Delsarte–Yudin bounds for 28 particles on the sphere S³ with the harmonic contact repulsion max(0, 1 − r/1.7)²

N = 28 classical particles lie on the unit sphere in ℝ⁴, and r is the chord between two. The energy E sums max(0, 1 − r/1.7)² over all 378 pairs, and E₀ is its minimum. Particles may coincide.

Bounds are rounded outwards (lower ones down, upper ones up). Gaps and the slack on the trial come from the printed bounds, and shares of the slack are rounded so that they add up.

Write max(0, 1 − r/1.7)² as f(t), with t = x·y = 1 − r²/2. The zonal polynomials of S³ are P₁ = t, P₂ = (4t² − 1)/3, P₃ = 2t³ − t, P₄ = (16t⁴ − 12t² + 1)/5, P₅ = (16t⁵ − 16t³ + 3t)/3, … By the addition theorem, each structure factor S_k = 1 + (1/14) Σ_pairs P_k(t) is a sum of squares. For h = Σ c_k P_k,
E = 392 c₀ − 14 h(1) + Σ_pairs (f − h) + 14 Σ_(k≥1) c_k S_k,
so E₀ ≥ 392 c₀ − 14 h(1) if h ≤ f and c₁, c₂, … ≥ 0. Numerically f = 0.0925 + 0.227 P₁ + 0.219 P₂ + 0.120 P₃ + 0.0603 P₄ + 0.0465 P₅ + 0.0335 P₆ + 0.0224 P₇ + 0.0199 P₈ + … No coefficient with 1 ≤ k ≤ 20 is below −10⁻⁵.

Linear programs find h, and interval arithmetic proves h ≤ f. The dual optimum (uncertified) gives a particle w partners at each contact point t, and its first negative S_k shows the least degree worth trying next.
degree | t (w) with w ≥ 0.01 | f(t) | lower bound | next S_k ≤ −0.002 (k ≤ 20) | seconds
1 | −0.037 (27) | 0.023 | 8.8 | S₂ = −8.0 | 0.04
2 | −1 (5.2), 0.192 (21.8) | 0, 0.064 | 19.44 | S₃ = −8.1 | 0.06
3 | −0.689 (4.7), −0.384 (9), 0.429 (13.3) | 0, 0.0005, 0.138 | 25.692 | S₄ = −2.5 | 0.05
4 | −0.931 (2.3), −0.316 (13.6), 0.488 (11.1) | 0, 0.002, 0.164 | 25.905 | S₅ = −1.9 | 0.05
5 | −0.771 (5), −0.178 (12.3), 0.521 (9.7) | 0, 0.009, 0.18 | 26.0447 | S₉ = −1.5 | 0.05
9 | −0.795 (4.3), −0.269 (9.7), 0.062 (4), 0.532 (9) | 0, 0.004, 0.038, 0.186 | 26.0778 | S₁₁ = −0.32 | 0.06
12 | −0.808 (3.6), −0.698 (0.73), −0.305 (7.4), −0.048 (5.5), 0.206 (0.72), 0.532 (9) | 0, 0, 0.002, 0.022, 0.067, 0.186 | 26.0874 | – | 0.08

The best of 300 descents has, numerically, 4 kinds of site (8 + 8 + 8 + 4), with t from −0.894 to 0.648. Its S_k start 0, 0.00014, 0.00027, 0.024, 0.027, 1.3, 3.3, 0.67. Its verified energy gives 26.0874 ≤ E₀ ≤ 26.1427. Random positions average 34.957, so the correlation energy (the amount that the upper bound saves) is 8.814. Relative to the correlation energy, the gap is 197% at degree 1, 76% at 2, 5.1% at 3, 2.7% at 4, 1.1% at 5, 0.74% at 9 and 0.63% at 12.

A short certificate is exactly
h = 0.088944 + 0.21484 P₁ + 0.19518 P₂ + 0.08832 P₃ + 0.02187 P₄ + 0.0119 P₅ + 0.00373 P₉ + 0.00234 P₁₁,
with h ≤ f proved on 25 subintervals. It has h(1) = 0.627124 against f(1) = 1, so E₀ ≥ 26.0863. Its slack on the trial is 0.0564. From unrounded values, the S_k supply 69.5% of that, including S₄ (13.0%), S₅ (7.8%), S₉ (20.2%) and S₁₁ (27.2%). The table shares out the rest, assigning the trial's pairs to the nearest local minimum of f − h.
t | P₁, P₂, P₃, P₄, P₅, P₉, P₁₁ | f | h | pairs | share of slack
−0.808 | −0.808, 0.537, −0.247, −0.003, 0.169, −0.003, −0.135 | 0 | −0.000008 | 44 | 9.2%
−0.697 | −0.697, 0.314, 0.02, −0.211, 0.232, −0.138, 0.02 | 0 | −0.000007 | 16 | 2.0%
−0.305 | −0.305, −0.209, 0.248, 0.004, −0.168, −0.004, −0.048 | 0.002468 | 0.002465 | 108 | 6.1%
−0.043 | −0.043, −0.331, 0.043, 0.196, −0.043, −0.042, 0.041 | 0.022624 | 0.022622 | 66 | 0.5%
0.206 | 0.206, −0.277, −0.189, 0.104, 0.161, 0.089, −0.052 | 0.066941 | 0.066940 | 16 | 0.1%
0.532 | 0.532, 0.044, −0.231, −0.223, −0.044, −0.074, −0.043 | 0.185674 | 0.185673 | 128 | 12.6%

The same h gives E₀ ≥ 0.044472N² − 0.313562N for every N.
N | lower | upper
26 | 21.9104 | 21.9970
27 | 23.9539 | 24.0179
28 | 26.0863 | 26.1427
29 | 28.3076 | 28.3714
30 | 30.6179 | 30.6819